Temple and Lehmann bounds for a rounded cone in the p wave

In the continuum in three dimensions, H = −∇² + V(r) (ħ = 1, mass ½), with V(r) = 5√(1 + r²). Bound the lowest level E with ℓ = 1, using N-term polynomials in r times r² e^(−1.75r) or in r² times r² e^(−0.6r²) as reduced radial functions. Errors are relative to the kinetic energy.

Bounds are rounded outwards (lower ones down, upper ones up), and Temple's parameter ρ is rounded down. Errors and the gap come from the printed numbers.

Temple's bound, E ≥ ⟨H⟩ − σ²/(ρ − ⟨H⟩) with σ² = ⟨H²⟩ − ⟨H⟩², follows from (H − E)(H − ρ) ≥ 0. It needs a ρ above ⟨H⟩ and no higher than the rest of this sector's spectrum. Interval arithmetic shows V + 2/r² ≥ 26.2718 + 0.15824256/sinh²(0.29r) − 20.708784 sech²(0.29r). That Pöschl–Teller potential, a constant plus α²s(s − 1)/sinh²(αr) − α²b(b + 1) sech²(αr) with α = 0.29, s = 1.96 and b = 15.2, adds −α²(b − s − 2n)² to that constant for n nodes. It therefore has its second level at 26.2718 − (0.29·11.24)² ≈ 15.647, so take ρ = 15.6. For reference, node counting gives 11.58602741 < E < 11.58602742, with a kinetic energy near 2.86. The tables give the N-term Ritz upper bound, that state's variance and Temple bound, and Lehmann's lower bound. Brackets give errors from the middle of the node count's interval.

For u = r² e^(−1.75r), Hu/u = 7/r − 3.0625 + 5√(1 + r²). ⟨1/r⟩ = 7/8 = 0.875 and ⟨√(1 + r²)⟩ ≈ 1.78057, so ⟨H⟩ ≈ 11.96535. The square is 49/r² − 42.875/r + 34.37890625 + 25r² + 70√(1 + r²)/r − 30.625√(1 + r²), so ⟨H²⟩ ≈ 50.0208 − 37.5156 + 34.3789 + 61.2245 + 95.6203 − 54.5299 ≈ 149.199 and σ² ≈ 6.029. Temple subtracts 6.029/3.635 ≈ 1.659.
With u normalized and ru added, the matrices of 1, H and H² are S ≈ [[1, 1.42857], [1.42857, 2.44898]], H ≈ [[11.9653, 17.0223], [17.0223, 31.1975]] and G ≈ [[149.199, 204.712], [204.712, 411.258]]. From the unrounded entries, Ritz's equation is λ² − 29.0698λ + 204.649 ≈ 0. Lehmann's bound, the best Temple bound in the span, is the root below ρ of det(G − ρH − λ(H − ρS)), here λ² − 46.4019λ + 391.420 ≈ 0.
N | Ritz | its σ² | its Temple bound | Lehmann
1 | 11.97 (13%) | 6.03 | 10.30 (45%) | 10.30 (45%)
2 | 11.97 (13%) | 5.60 | 10.42 (41%) | 11.08 (18%)
3 | 11.661 (2.6%) | 0.832 | 11.44 (5.1%) | 11.518 (2.4%)
4 | 11.603 (0.59%) | 0.729 | 11.42 (5.8%) | 11.526 (2.1%)
6 | 11.5902 (0.15%) | 0.0991 | 11.565 (0.74%) | 11.5805 (0.19%)
8 | 11.58653 (0.018%) | 0.0398 | 11.5766 (0.33%) | 11.5832 (0.099%)
At N = 8 (1 s), the Ritz state's innermost 1% of probability carries 79% of σ², and its outermost 1% carries 6%.

For u = r² e^(−0.6r²), Hu/u = 6 − 1.44r² + 5√(1 + r²). ⟨r²⟩ = 25/12 ≈ 2.0833333 and ⟨√(1 + r²)⟩ ≈ 1.7196024, so ⟨H⟩ ≈ 11.598012. The square is 61 + 7.72r² + 2.0736r⁴ + 60√(1 + r²) − 14.4r²√(1 + r²), so ⟨H²⟩ ≈ 61.00000 + 16.08333 + 12.60000 + 103.17614 − 58.27072 ≈ 134.58875 and σ² ≈ 0.07487. Temple subtracts 0.07487/4.002 ≈ 0.01871.
Adding r²u gives S ≈ [[1, 2.08333], [2.08333, 6.07639]], H ≈ [[11.598, 23.9829], [23.9829, 77.1018]] and G ≈ [[134.589, 275.622], [275.622, 1001.25]]. From the unrounded entries, Ritz's equation is λ² − 27.444723λ + 183.77176 ≈ 0. Lehmann's is λ² − 29.630351λ + 209.02567 ≈ 0.
N | Ritz | its σ² | its Temple bound | Lehmann
1 | 11.5981 (0.42%) | 0.0749 | 11.5793 (0.24%) | 11.5793 (0.24%)
2 | 11.5937 (0.27%) | 0.06454 | 11.5775 (0.30%) | 11.5804 (0.20%)
3 | 11.586119 (0.0032%) | 0.00166 | 11.58570 (0.011%) | 11.58572 (0.011%)
4 | 11.586105 (0.0027%) | 0.00136 | 11.58576 (0.0094%) | 11.58578 (0.0087%)
6 | 11.5860300 (0.000090%) | 0.0000706 | 11.586012 (0.00054%) | 11.586012 (0.00054%)
8 | 11.58602761 (6.8×10⁻⁶%) | 7.16×10⁻⁶ | 11.5860258 (0.000056%) | 11.5860258 (0.000056%)
At N = 8 (0.8 s), the Ritz state's innermost 1% of probability carries 25% of σ², and its outermost 1% carries 22%. The node count's ρ = 15.7 would take Lehmann's bound to 11.5860259 (0.000053%).

With ρ = 15.6, the tables give at best 11.5860258 ≤ E ≤ 11.58602761, a gap of 0.000063%.